Two atoms in a one-dimensional trap with a point barrier

Atoms A and B of masses 4 and 1 move on a continuous line, each in a harmonic trap with ħ = ω = 1, at whose centre sits a fixed point barrier C. Pairs repel by gδ(x − x′), with g(AB) = 2, g(AC) = 10 and g(BC) = 2. E is the lowest level of odd parity.

Bounds are rounded outwards (lower ones down, upper ones up). Gaps come from the printed numbers.

In mass-scaled coordinates this is a plane oscillator, where a pair of reduced mass μ makes a δ line of strength γ = g√μ: 2√(4/5) = 1.7889 for AB, 10√4 = 20.000 for AC and 2√1 = 2.0000 for BC. Each ordering fills a wedge of angle φ, with cos²φ = (4/5) × 4/4² = 1/5 (63.435°) for BAC, cos²φ = (4/5) × 1/1² = 4/5 (26.565°) for ABC and φ = 90° for ACB. Free levels are 2, 2, 4, 4, 4, 4, 6, 6, …, and hard cores on all three pairs give 1 + 180°/90.000° in ACB, so 2 ≤ E ≤ 3.

In the free states with (1, 0) and (0, 1) quanta along and across AB, √π V = 1.7889 × [[1, 0], [0, 0]] + 20.000 × [[1/5, 2/5], [2/5, 4/5]] + 2.0000 × [[4/5, −2/5], [−2/5, 1/5]] ≈ [[7.389, 7.200], [7.200, 16.400]], with eigenvalues 3.401 and 20.388, so first order estimates 2 + 3.401/√π = 3.919, beyond even the hard-core value.

Weinstein weakens each line by letting it act on only n Hermite modes. With G their free resolvent, each negative eigenvalue of 1/γ + G(ε) is a level lifted above ε. Take ε = 2.75 and the mode x exp(−x²/2), which leaves 1.25 for the motion across. On one line G = Γ(−0.375)/2Γ(0.125) = −0.25388. Between lines whose directions differ by θ, √π G = Σⱼ C(2j, j) 4⁻ʲ cos²ʲ⁻¹θ (cos²θ − 2j sin²θ)/(2j + 2 − ε):
AB and AC, θ = 63.435°: √(1/5) × [−1/0.75 − (7/10)/1.25 − (9/40)/3.25 − (23/400)/5.25 − (217/16000)/7.25 + …], so the whole series gives G = −0.49852
AB and BC, θ = 26.565°: √(4/5) × [−1/0.75 + (1/5)/1.25 − (2/25)/5.25 − (14/125)/7.25 + …], so G = −0.63851
AC and BC, θ = 180° − 90.000°: G = 0 at a right angle.
On AB, AC and BC, 1/γ + G = [[0.55902 − 0.25388, −0.49852, −0.63851], [−0.49852, 0.05000 − 0.25388, 0], [−0.63851, 0, 0.50000 − 0.25388]], with eigenvalues −0.671, −0.0096 and 1.03. Of two free levels under 2.75, none can stay, so E ≥ 2.75. At 2.8, [[0.363, −0.484, −0.593], [−0.484, −0.146, 0], [−0.593, 0, 0.304]] lifts one of two, too few.

Rayleigh–Ritz with polynomials in each wedge's polar coordinates gives upper bounds. Gaps are relative to the shift from 2, about 0.759.
n | trial functions | lower | upper | gap | time
1 | 6 | 2.75 | 2.99 | 32% | 0.13 s
2 | 18 | 2.7589 | 2.7654 | 0.86% | 0.16 s
4 | 60 | 2.75931 | 2.75942 | 0.014% | 0.23 s
8 | 126 | 2.759382 | 2.759403 | 0.0028% | 0.36 s
16 | 270 | 2.7593973 | 2.7594018 | 0.00059% | 0.86 s
32 | 432 | 2.7594006 | 2.7594017 | 0.00014% | 2.7 s
So 2.7594006 ≤ E ≤ 2.7594017. Eight modes give 2.583 without AB (whose trial ⟨V⟩ is 0.030), 2.066 without AC (whose trial ⟨V⟩ is 0.017) and 2.352 without BC (whose trial ⟨V⟩ is 0.156).

The same methods enclose the other low levels of this symmetry.
level | free | bounds (lower at n = 8) | all cores hard
second | 2 | [3.394324, 3.394390] | 1 + 180°/63.435° ≈ 3.838 in BAC
third | 4 | [4.565005, 4.565026] | 3 + 180°/90.000° ≈ 5.000 in ACB
fourth | 4 | [4.736271, 4.736323] | 1 + 360°/90.000° ≈ 5.000 in ACB
fifth | 4 | [5.30352, 5.30376] | 3 + 180°/63.435° ≈ 5.838 in BAC
sixth | 4 | [5.518552, 5.518600] | 1 + 360°/63.435° ≈ 6.675 in BAC

Scaling all couplings:
g(AB), g(AC), g(BC) | lower at n = 16 | upper
0.2, 1, 0.2 | 2.1746158 | 2.1746161
1, 5, 1 | 2.5833218 | 2.5833244
4, 20, 4 | 2.8681993 | 2.8682048
20, 100, 20 | 2.9703170 | 2.9703202